Three strictly correlated electrons in a row of two Gaussian dots

On a continuous line, the density ρ is a sum of normalized peaks, with weights 1.25 for exp(−0.25x²) and 1.75 for exp(−2(x − 2)²). Pairs at distance d repel with w = 1/d. V is the least mean repulsion of any plan, a joint distribution of the three positions with density ρ.

Bounds on the repulsion are rounded outwards (lower ones down, upper ones up), but the terms of a sum to the nearest. Gaps come from the printed numbers.

Let N(x) be the mean number to the left of x. For falling, convex w, Seidl's plan is optimal (Colombo, De Pascale and Di Marino): draw t uniformly from (0, 1), and put the electrons where N(x) = t, t + 1 and t + 2. It keeps the count in every interval as steady as whole numbers allow. Here the electrons' territories meet at x = 1.02 and 1.98.

To bound its energy, cut t into K equal slices. Since w is convex, a pair's mean repulsion in a slice is at least w at its mean distance (Jensen), and at most the chord of w there, drawn across all distances that the positions' ranges allow (w at the least, if they are unbounded). For K = 5, with the chords from unrounded positions:
t | ranges of the positions | mean positions | repulsion ≥ | ≤
0 to 0.2 | −∞ to −1.41, 1.02 to 1.34, 1.98 to 2.12 | −2.1506, 1.1955, 2.0484 | 0.299 + 0.238 + 1.172 ≥ 1.70 | 1.97
0.2 to 0.4 | −1.41 to −0.66, 1.34 to 1.55, 2.12 to 2.26 | −1.01, 1.45, 2.18 | 0.4065 + 0.3135 + 1.3699 ≥ 2.08 | 2.19
0.4 to 0.6 | −0.66 to −0.07, 1.55 to 1.71, 2.26 to 2.42 | −0.36, 1.63, 2.34 | 0.503 + 0.370 + 1.408 ≥ 2.28 | 2.40
0.6 to 0.8 | −0.07 to 0.50, 1.71 to 1.85, 2.42 to 2.66 | 0.213, 1.781, 2.534 | 0.638 + 0.431 + 1.328 ≥ 2.39 | 2.54
0.8 to 1 | 0.50 to 1.02, 1.85 to 1.98, 2.66 to ∞ | 0.77, 1.92, 2.95 | 0.8696 + 0.4587 + 0.9709 ≥ 2.29 | 3.04

Averaging over the slices, with the last upper bound standing for V in gap/V:
K | V ≥ | V ≤ | gap/V | time
1 | 2.04 | no bound | – | 0.01 s
2 | 2.11 | 3.86 | 81% | 0.01 s
5 | 2.148 | 2.428 | 13% | 0.02 s
20 | 2.1696 | 2.1956 | 1.2% | 0.06 s
100 | 2.17195 | 2.17465 | 0.12% | 0.3 s
500 | 2.172231 | 2.172526 | 0.014% | 1 s

The dual certificate is the Kantorovich potential u, whose slope at x is the leftward force from the other electrons when one is at x. With u(−∞) = 0, uncertified and from unrounded positions:
x | ρ | N(x) | the others | u′ | u
−3 | 0.037 | 0.021 | 1.1, 2.0 | 0.10 | 0.45
−2.5 | 0.074 | 0.048 | 1.1, 2.0 | 0.13 | 0.51
−2 | 0.13 | 0.098 | 1.2, 2.0 | 0.16 | 0.58
−1.5 | 0.20 | 0.181 | 1.3, 2.1 | 0.20 | 0.67
−1 | 0.27 | 0.300 | 1.5, 2.2 | 0.26 | 0.78
−0.5 | 0.33 | 0.452 | 1.6, 2.3 | 0.36 | 0.94
0 | 0.35 | 0.625 | 1.7, 2.4 | 0.50 | 1.15
0.5 | 0.35 | 0.800 | 1.9, 2.7 | 0.76 | 1.46
1 | 0.46 | 0.990 | 2.0, 3.5 | 1.21 | 1.95
1.5 | 1.0 | 1.347 | −0.8, 2.2 | 1.76 | 2.64
2 | 1.5 | 2.027 | −2.9, 1.1 | −1.21 | 3.22
2.5 | 0.92 | 2.674 | 0.1, 1.8 | −2.02 | 2.25
3 | 0.23 | 2.939 | 0.9, 1.9 | −1.12 | 1.47
3.5 | 0.032 | 2.989 | 1.0, 2.0 | −0.59 | 1.06

Moving the peaks, with their shapes fixed (K = 200):
centres | V ≥ | V ≤
0, 1 | 2.72638 | 2.72720
0, 1.5 | 2.45460 | 2.45554
0, 3 | 1.72450 | 1.72522
0, 4 | 1.46894 | 1.46953